Casimir inequalities for a spin-½ Heisenberg strip with four sites, two triangles and two squares per cell

Each cell n ∈ ℤ has spins aₙ, bₙ, cₙ and dₙ of length ½ (ħ = 1), and

H = Σₙ [aₙ·bₙ + aₙ·cₙ + aₙ·dₙ + bₙ·cₙ + bₙ·dₙ + cₙ·aₙ₊₁ + dₙ·aₙ₊₁].

Bound the ground-state energy per cell, e, in exact rationals by adding angular momenta.

Bounds and percentage ranges are rounded outwards (lower ends down, upper ends up). The gap and percentages come from the printed bounds.

Averaged over n, let x = ⟨aₙ·bₙ⟩, y = ⟨aₙ·cₙ + aₙ·dₙ⟩/2, z = ⟨bₙ·cₙ + bₙ·dₙ⟩/2 and u = ⟨cₙ·aₙ₊₁ + dₙ·aₙ₊₁⟩/2, so that e = x + 2y + 2z + 2u. A block here is two groups of spins, with one coupling inside each and one between them. The pairs in a group of total length A add up to [A(A + 1) − Σs(s + 1)]/2, and groups of lengths A ≥ B have a scalar product in [−B(A + 1), AB]. A block's lowest level, averaged over its images under the lattice's symmetries, is a linear inequality on the means, and a linear program combines these.

Single bonds give x ≥ −3/4, y ≥ −3/4, z ≥ −3/4 and u ≥ −3/4, so e ≥ −3/4 − 3/2 − 3/2 − 3/2 = −21/4 = −5.25.

Blocks of three spins:
- (a₁ + b₁ + c₁)² ≥ 3/4 (spin ½ or more) puts its three pairs' sum at or above (3/4 − 3×3/4)/2, so x + y + z ≥ −3/4 (the last optimum had −9/4).
- a₁·(c₁ + d₁) ≥ −½×(1 + 1), so y ≥ −1/2 (was −3/4).
- b₁·(c₁ + d₁) ≥ −½×(1 + 1), so z ≥ −1/2 (was −3/4).
- a₂·(c₁ + d₁) ≥ −½×(1 + 1), so u ≥ −1/2 (was −3/4).
Then e = (x + y + z) + y + z + 2u ≥ −3/4 − 1/2 − 1/2 − 1 = −11/4 = −2.75. An optimal point is x = 1/4, y = −1/2, z = −1/2, u = −1/2.

Blocks of four spins:
- a₂·(c₁ + d₁ + c₂) ≥ −½×(3/2 + 1), so y + 2u ≥ −5/4 (was −3/2).
Then e = (x + y + z) + (y + 2u) + z ≥ −3/4 − 5/4 − 1/2 = −5/2 = −2.5. An optimal point is x = 0, y = −1/4, z = −1/2, u = −1/2. Such blocks of five or six gain nothing in x, y, z and u alone.

Bring in the uncoupled p = ⟨bₙ·aₙ₊₁⟩ and q = ⟨aₙ·aₙ₊₁⟩, which must cancel in the end:
- With a₁ + b₁ + a₂ of length ½ or 3/2, 3 c₁·(a₁ + b₁ + a₂) + a₁·b₁ + a₁·a₂ + b₁·a₂ is at least −9/4 − 3/4 = −3 or −15/4 + 3/4 = −3, so x + 3y + 3z + 3u + p + q ≥ −3.
- With a₁ + b₁ of length 0 or 1, −2 a₂·(a₁ + b₁) + a₁·b₁ is at least 0 − 3/4 = −3/4 or −1 + 1/4 = −3/4, so x − 2p − 2q ≥ −3/4.
Then e = (2/3)(x + 3y + 3z + 3u + p + q) + (1/3)(x − 2p − 2q) ≥ −2 − 1/4 = −9/4 = −2.25. An optimal point is x = 1/4, y = −1/4, z = −1/2, u = −1/2, p = 1/4, q = 1/4.

All two-group blocks of up to six among seven consecutive spins (ordered a₁, b₁, c₁, d₁, a₂, …), with 16 unknowns, stay at −9/4. The uncoupled p and q were picked with hindsight, by trying subsets of the means in this program's certificate.

From above, take products of blocks in which two groups at full length are coupled to their least total spin. The projection theorem gives the moments, and a bond between blocks has their product. Periods of 1 and 2 cells were searched.
- Single spins, repeated every cell: point a₁, b₁ up and c₁, d₁ down. Then x = 1/4, y = −1/4, z = −1/4 and u = −1/4, so e ≤ −5/4 = −1.25.
- Pairs, repeated every cell: couple b₁ with c₁ to a singlet, so that ⟨b₁·c₁⟩ = −3/4; likewise d₁ with a₂. Then x = 0, y = 0, z = (−3/4 + 0)/2 = −3/8 and u = (−3/4 + 0)/2 = −3/8, so e ≤ −3/2 = −1.5.
- Up to four spins, repeated every cell: couple b₁ + a₂ (spin 1) with c₁ + d₁ (spin 1) to a singlet, so that, for example, ⟨b₁·c₁⟩ = −1/2. Then x = 0, y = 0, z = −1/2 and u = −1/2, so e ≤ −2.

Numerically, weighted clusters of 13 spins certify e ≥ −2.132 (0.8 s for the best cluster tried), and a matrix-product state of bond dimension 32 certifies e ≤ −2.099 (0.9 s). The gap between the rational bounds −9/4 and −2 is 0.250, about 12% of |e| ≈ 2.099. By the numerical bounds, the rational lower bound's own error is 47 to 61% of that gap.

The matrix-product state has x = 0.1212, y = −0.1856, z = −0.4937, u = −0.4313, p = 0.2322 and q = 0.1575 (uncertified). Its excess over −9/4 is the sum of each inequality's slack times its multiplier:

inequality | slack | multiplier | product
x + 3y + 3z + 3u + p + q ≥ −3 | 0.1791 | 2/3 | 0.1194
x − 2p − 2q ≥ −3/4 | 0.0918 | 1/3 | 0.0306

These products, from the rounded means, add up to 0.1500.

With coupling J on the u bonds, e = x + 2y + 2z + 2Ju. Keep to coupled pairs. Other blocks then matter too:
- a₂·(d₁ + c₂ + d₂) ≥ −½×(3/2 + 1), so 2y + u ≥ −5/4.
- c₁·(a₁ + b₁ + a₂) ≥ −½×(3/2 + 1), so y + z + u ≥ −5/4.

J | optimal x, y, z, u | e ≥
0 to 1/2 | 1/4, −1/2, −1/2, −1/4 | −7/4 − (1/2)J
1/2 to 4 | 0, −1/4, −1/2, −1/2 | −3/2 − J